An electron in an orthorhombic nanocrystal with 16 facets

In nm, the crystal is cut out by x ≤ 4, z ≤ 5, y + z ≤ 6 and x + y + z ≤ 8, with their images under all sign changes. Bound the lowest eigenvalue λ of the continuum −∇² with hard walls, and the confinement energy 38.1λ/m meV for an effective mass of m = 0.1 electron masses.

Bounds are rounded outwards (lower ones down, upper ones up). Gaps, percentages and energies in meV come from the printed bounds.

facet | copies | corners | area | distance from (0, 0, 0) | copies×area/distance
x = 4 | 2 | (4, 0, −4), (4, 4, 0), (4, 0, 4), (4, −4, 0) | 32 | 4 | 16
z = 5 | 2 | (−2, −1, 5), (2, −1, 5), (3, 0, 5), (2, 1, 5), (−2, 1, 5), (−3, 0, 5) | 10 | 5 | 4
y + z = 6 | 4 | (−2, 6, 0), (−2, 1, 5), (2, 1, 5), (2, 6, 0) | 20√2 | 3√2 | 80/3
x + y + z = 8 | 8 | (4, 4, 0), (2, 6, 0), (2, 1, 5), (3, 0, 5), (4, 0, 4) | 19√3/2 | 8√3/3 | 57/2

The volume is 256/3 + 100/3 + 160 + 608/3 = 1444/3, and a ball of that volume has a lower level (Faber–Krahn), so λ ≥ 0.4175. A trial state that is constant on scaled copies of the surface gives λ ≤ π²Σ(area/distance)/(3×volume) ≈ π²×75.167/(3×481.33), at most 0.5138.

The section at height z or −z has the area S = 88 − 16z for 0 ≤ z ≤ 4 and 120 − 32z + 2z² for 4 ≤ z ≤ 5. By Faber–Krahn in the plane it costs at least V = (2.4048255…)²π/S, so the lowest level of −f″ + Vf is a lower bound. With each slab's least V, integrate −f″ + Vf = 0.386f downwards from f(5) = 0:

down to z | largest S | V ≥ | −f′/f
4.75 | 13.13 | 1.38 | 4.08
4.5 | 16.50 | 1.10 | 2.12
4.25 | 20.13 | 0.902 | 1.48
4 | 24.00 | 0.757 | 1.15
3.75 | 28.00 | 0.648 | 0.944
3.5 | 32.00 | 0.567 | 0.801
3.25 | 36.00 | 0.504 | 0.692
3 | 40.00 | 0.454 | 0.604
2.75 | 44.00 | 0.412 | 0.531
2.5 | 48.00 | 0.378 | 0.467
2.25 | 52.00 | 0.349 | 0.410
2 | 56.00 | 0.324 | 0.358
1.75 | 60.00 | 0.302 | 0.309
1.5 | 64.00 | 0.283 | 0.263
1.25 | 68.00 | 0.267 | 0.218
1 | 72.00 | 0.252 | 0.175
0.75 | 76.00 | 0.239 | 0.133
0.5 | 80.00 | 0.227 | 0.090
0.25 | 84.00 | 0.216 | 0.046
0 | 88.00 | 0.206 | 0.00086

With no node and f still growing at the middle, λ ≥ 0.386. Among states even under x → −x, y → −y and z → −z, Liu's Crouzeix–Raviart bound (10107 faces) puts the first two levels above 0.426 and 1.15. Given the second, Lehmann–Goerisch turns each Ritz upper bound into a lower one, here with polynomials on 75 tetrahedra:

degree | functions | lower | upper | gap/upper | time
2 | 107 | 0.4454 | 0.4511 | 1.3% | 20 ms
3 | 351 | 0.44748 | 0.44782 | 0.076% | 40 ms
4 | 822 | 0.447597 | 0.447675 | 0.017% | 0.1 s
6 | 2745 | 0.447630 | 0.447642 | 0.0027% | 0.7 s

With 0.447630 ≤ λ ≤ 0.447642, the energy is 170.547 to 170.552 meV, of which Faber–Krahn proves 93% and the slices 86%. The lowest level that is odd under x → −x lies in [0.94591, 0.94617], by the same method, so it is 189.84 to 189.95 meV higher. The lowest level that is odd under y → −y lies in [0.87847, 0.87869], by the same method, so it is 164.14 to 164.24 meV higher. The lowest level that is odd under z → −z lies in [0.88919, 0.88953], by the same method, so it is 168.22 to 168.37 meV higher.